The three lowest ¹D° levels of He, with all forces screened at κ = 0.015

Two electrons move in continuous space around a fixed nucleus of charge 2. In atomic units,
H = p₁²/2 + p₂²/2 − 2exp(−0.015r₁)/r₁ − 2exp(−0.015r₂)/r₂ + exp(−0.015r₁₂)/r₁₂.
The ¹D° sector has L = 2, odd parity and symmetry in the positions of 1 and 2. It has no s orbitals, so its continuum starts at E∞, the screened 2p energy of He⁺. Enclose its lowest levels E₁ ≤ E₂ ≤ E₃, relative to the binding energies Bₖ = E∞ − Eₖ, taking the bound on E₄ from a homotopy.

Bounds and the final ranges are rounded outwards (lower ends down, upper ends up), but Ritz values along the path to the nearest. Gaps, shortfalls and margins come from the printed numbers, unless stated otherwise.

The start. Dropping exp(−0.015r₁₂)/r₁₂ leaves H(0), two electrons in −2exp(−0.015r)/r. Counting nodes in interval arithmetic gives −0.4705543502 ≤ E∞ ≤ −0.4705543501. Every other orbital with l ≥ 1 lies above −0.20, and twice that exceeds E∞, so below E∞ one electron stays in 2p. Screening raises a level by between 0 and 0.03:
orbital | Coulomb | screened ≥ | Coulomb + 0.03
3d | −0.2222222 | −0.1933713 | −0.1922222
4d | −0.1250000 | −0.0972367 | −0.0950000
5d | −0.0800000 | −0.0535609 | −0.0500000
6d | −0.0555556 | −0.0306351 | −0.0255556
7d | −0.0408163 | −0.0175691 | −0.0108163
8d | −0.0312500 | −0.0097944 | −0.0012500
9d | −0.0246914 | −0.0051101 | 0.0053086
10d | −0.0200000 | −0.0023453 | 0.0100000
11d | −0.0165289 | −0.0008250 | 0.0134711
Adding E∞, the lowest ¹D° levels of H(0) are at least −0.663926 (2p3d), −0.567792 (2p4d), −0.524116 (2p5d), −0.501190 (2p6d), −0.488124 (2p7d), −0.480349 (2p8d), −0.475665 (2p9d), −0.472900 (2p10d) and −0.471380 (2p11d).

The homotopy. H(t) = H(0) + t exp(−0.015r₁₂)/r₁₂ increases with t, so a lower bound on a level holds for all later t. Each step picks a t at which level j is still under the known bound ρ on level j + 1, and bounds level j by Temple's inequality, Eⱼ ≥ ⟨H⟩ − σ²/(ρ − ⟨H⟩), for a function of 165 terms with variance σ². It starts from H(0)'s level 9, and rounds each bound down:
t | known | ⟨H(t)⟩ | σ² | new
0.3 | E₉ ≥ −0.47138 | −0.4714490 | 4.57e-9 | E₈ ≥ −0.471516
0.555 | E₈ ≥ −0.471516 | −0.4716204 | 9.21e-9 | E₇ ≥ −0.471709
0.79 | E₇ ≥ −0.471709 | −0.4718174 | 1.13e-8 | E₆ ≥ −0.471922
1 | E₆ ≥ −0.471922 | −0.4720747 | 1.18e-8 | E₅ ≥ −0.472152
1 | E₅ ≥ −0.472152 | −0.4747312 | 6.53e-8 | E₄ ≥ −0.474757
So the index falls from 9 to 4, and that level's Ritz value at t = 1 is −0.474747.

The lowest Ritz values along the path, in the homotopy's space of 165 terms:
t | E₁ | E₂ | E₃ | E₄ | E₅
0 | −0.663924 | −0.567790 | −0.524115 | −0.501189 | −0.488123
0.25 | −0.622526 | −0.544793 | −0.510288 | −0.492490 | −0.482548
0.5 | −0.584454 | −0.524396 | −0.498323 | −0.485157 | −0.478002
0.75 | −0.550124 | −0.506733 | −0.488287 | −0.479225 | −0.474502
1 | −0.520243 | −0.492028 | −0.480281 | −0.474747 | −0.472075

Temple and Lehmann. Take the bound on E₄ as ρ = −0.474757. No level lies between E₃ and ρ, so (H − E₃)(H + 0.474757) ≥ 0. Any ψ with ⟨H⟩ < −0.474757 and variance σ² then gives E₃ ≥ ⟨H⟩ − σ²/(−0.474757 − ⟨H⟩). Temple's bound uses the third Rayleigh–Ritz function, and Lehmann's the function that maximizes the right-hand side, among
ψ = [Aw₂P(Ω) + Aw₁P(Ω − 2)] exp(−r₁ − 0.15r₂) + Aw₂P(Ω − 2) exp(−1.5r₁ − 1.5r₂) + (1 ↔ 2),
where wⱼ = xⱼ + iyⱼ, A = w₁z₂ − z₁w₂, and each P(n) is any polynomial of degree n in r₁, r₂, r₁₂ (absent for n < 0). The table gives the Ritz upper bound, that function's variance, the two lower bounds, and the gap from Lehmann to Ritz.
Ω | terms | Ritz | σ² | Temple | Lehmann | gap/B₃ | seconds
1 | 4 | −0.1570 | 0.0243 | – | – | – | 0.1
2 | 12 | −0.4778 | 5.18e-5 | −0.495 | −0.4819 | 0.42 | 0.4
3 | 28 | −0.4789 | 1.57e-4 | −0.517 | −0.4804 | 0.15 | 0.8
4 | 55 | −0.47975 | 2.158e-4 | −0.523 | −0.48033 | 0.060 | 1
5 | 96 | −0.48013 | 1.24e-4 | −0.504 | −0.48031 | 0.019 | 3
6 | 154 | −0.480251 | 3.90e-5 | −0.4874 | −0.480302 | 0.0053 | 6
Up to Ω = 1 the Ritz value exceeds −0.474757, so no lower bound is given. Interval arithmetic certifies −0.480302 ≤ E₃ ≤ −0.480251, and the upper bound gives the scale B₃ ≈ 0.009697.

A certificate of 10 terms:
ψ = (1 − 0.375r₂ − 0.00321r₁ − 0.0167r₁₂ + 0.0315r₂² + 0.00165r₂r₁₂ + 0.00037r₁r₁₂ − 0.000685r₂³ − 0.000036r₂²r₁₂ − 0.00000922r₁r₂r₁₂) Aw₂ exp(−r₁ − 0.15r₂) + (1 ↔ 2)
has ⟨H⟩ ≈ −0.476665 and σ² ≈ 7.10e-6. Subtracting 7.10e-6/0.001908 gives E₃ ≥ −0.48039, which is 0.014 B₃ short of the upper bound. Refitting without each term in turn, with unrounded coefficients, multiplies the shortfall by 1.3, 2.5, 1.0, 1.2, 5.2, 1.4, 1.0, 10, 1.5, 1.1.

Uncertified moments of three trial functions for E₃, where a cusp is the mean logarithmic slope of ψ/A at contact:
function | Ritz, Ω = 2 | Lehmann, Ω = 2 | Ritz, Ω = 6
⟨r₁⟩ = ⟨r₂⟩ | 25.28 | 24.64 | 18.16
⟨r₁₂⟩ | 48.12 | 46.86 | 33.96
⟨1/r₁₂⟩ | 0.02410 | 0.02282 | 0.03939
cusp in r₁ (Kato's value: −1) | −1.000 | −0.9999 | −1.000

Level 2. The lower bound on E₃, rounded down, now serves as ρ = −0.4804, with
ψ = [Aw₂P(Ω) + Aw₁P(Ω − 2)] exp(−r₁ − 0.42r₂) + Aw₂P(Ω − 2) exp(−1.5r₁ − 1.5r₂) + (1 ↔ 2).
Ω | terms | Ritz | σ² | Temple | Lehmann | gap/B₂ | seconds
1 | 4 | −0.475 | 0.00187 | – | – | – | 0.1
2 | 12 | −0.48809 | 5.80e-4 | −0.564 | −0.518 | 1.4 | 0.5
3 | 28 | −0.49129 | 1.67e-4 | −0.507 | −0.4932 | 0.089 | 0.8
4 | 55 | −0.49189 | 4.70e-5 | −0.4960 | −0.49218 | 0.014 | 1
5 | 96 | −0.492009 | 9.50e-6 | −0.49283 | −0.492041 | 0.0015 | 3
6 | 154 | −0.4920260 | 1.50e-6 | −0.49216 | −0.4920298 | 1.8e-4 | 6
Up to Ω = 1 the Ritz value exceeds −0.4804, so no lower bound is given. So −0.4920298 ≤ E₂ ≤ −0.4920260, and the upper bound gives the scale B₂ ≈ 0.02147.

A certificate of 9 terms:
ψ = (1 − 0.24r₂ + 0.072r₁₂ + 0.033r₂² − 0.0027r₁r₂ − 0.0074r₂r₁₂ + 0.0033r₁r₁₂ − 0.0019r₂³ − 0.000048r₁r₂r₁₂) Aw₂ exp(−r₁ − 0.42r₂) + (1 ↔ 2)
has ⟨H⟩ ≈ −0.49094 and σ² ≈ 6.32e-5. Subtracting 6.32e-5/0.01054 gives E₂ ≥ −0.4970, which is 0.23 B₂ short of the upper bound. Refitted without each term in turn, the shortfall grows by factors of 3.9, 3.3, 3.0, 3.6, 1.1, 3.0, 1.2, 5.5, 1.0.

What mattered for E₂. With the space at Ω = 5 restricted in one way at a time, the unrounded bounds lie this far from the unrounded Ritz value at Ω = 6, in units of B₂:
restriction | terms | Ritz above | Lehmann below
full space | 96 | 7.7e-4 | 6.8e-4
without exp(−1.5r₁ − 1.5r₂) | 76 | 0.0015 | 0.0018
no r₁₂ in P | 41 | 0.013 | 0.24
even powers of r₁₂ in P | 60 | 0.0013 | 0.067
P linear in r₁₂ | 68 | 7.8e-4 | 0.0024
P quadratic in r₁₂ | 84 | 7.7e-4 | 7.1e-4
only the factor Aw₂ | 76 | 8.2e-4 | 0.0011

Level 1. The lower bound on E₂, rounded down, now serves as ρ = −0.4921, with
ψ = [Aw₂P(Ω) + Aw₁P(Ω − 2)] exp(−r₁ − 0.56r₂) + Aw₂P(Ω − 2) exp(−1.5r₁ − 1.5r₂) + (1 ↔ 2).
Ω | terms | Ritz | σ² | Temple | Lehmann | gap/B₁ | seconds
0 | 1 | −0.508 | 0.00262 | −0.68 | −0.68 | 3.5 | 0.07
1 | 4 | −0.517 | 4.64e-4 | −0.536 | −0.532 | 0.30 | 0.1
2 | 12 | −0.51999 | 8.40e-5 | −0.5231 | −0.52059 | 0.012 | 0.4
3 | 28 | −0.520218 | 1.38e-5 | −0.52071 | −0.520281 | 0.0013 | 0.9
4 | 55 | −0.5202415 | 1.48e-6 | −0.520295 | −0.5202473 | 1.2e-4 | 2
5 | 96 | −0.52024335 | 1.36e-7 | −0.5202482 | −0.52024394 | 1.2e-5 | 3
6 | 154 | −0.520243470 | 9.73e-9 | −0.52024382 | −0.520243513 | 8.7e-7 | 7
At Ω = 2, by the unrounded values, Lehmann gives up about 3.3e-4 in ⟨H⟩ to cut σ² from 8.40e-5 to 2.54e-5. So −0.520243513 ≤ E₁ ≤ −0.520243470, and the upper bound gives the scale B₁ ≈ 0.04969.

A certificate of 8 terms:
ψ = (1 + 0.037r₂ + 0.11r₁₂ − 0.02r₁r₂ + 0.02r₁r₁₂ − 0.0032r₁₂² + 0.002r₂³) Aw₂ exp(−r₁ − 0.56r₂) + (−0.09) Aw₁ exp(−r₁ − 0.56r₂) + (1 ↔ 2)
has ⟨H⟩ ≈ −0.520129 and σ² ≈ 1.07e-5. Subtracting 1.07e-5/0.028029 gives E₁ ≥ −0.52052, which is 0.0056 B₁ short of the upper bound. Refitted without each term in turn, the shortfall grows by factors of 29, 1.5, 11, 8.6, 9.0, 2.4, 16, 2.8.

Where the slack in E₁ is. By quadrature, each range of the larger distance holds these shares of the Ritz function's probability and variance:
max(r₁, r₂) | probability at Ω = 5 | σ² at Ω = 2 | σ² at Ω = 5
below 1 | < 0.1% | 7.0% | 31.9%
1 to 3 | 1.1% | 53.6% | 26.7%
3 to 9 | 56.6% | 24.0% | 22.8%
9 to 20 | 41.6% | 14.0% | 12.3%
above 20 | 0.7% | 1.4% | 6.3%

What the starting level buys:
start at t = 0 | steps in t | E₄ ≥ | margin over E₃'s upper bound, in B₃
E₄ ≥ −0.50119 | none | −0.50119 | too low
E₅ ≥ −0.488124 | 0.385 | −0.488588 | too low
E₆ ≥ −0.480349 | 0.355, 0.67 | −0.481166 | too low
E₇ ≥ −0.475665 | 0.33, 0.625, 0.895 | −0.476659 | 0.37
E₈ ≥ −0.4729 | 0.315, 0.59, 0.84, 1 | −0.47477 | 0.57
E₉ ≥ −0.47138 | 0.3, 0.555, 0.79, 1, 1 | −0.474757 | 0.57

What follows. One unit of energy is about 27.211 eV, and the approximate values come from the lower ends. The last 2 columns show how far each lower bound falls short of the best upper one, divided by that level's scale.
k | Bₖ | ≈ Bₖ in eV | H(0) | Lehmann
1 | 0.049689119 to 0.049689163 | 1.35 | 2.9 | 8.7e-7
2 | 0.0214716 to 0.0214755 | 0.584 | 3.5 | 1.8e-4
3 | 0.009696 to 0.009748 | 0.264 | 4.5 | 0.0053
The fourth ¹D° level is bound by at most 0.0043.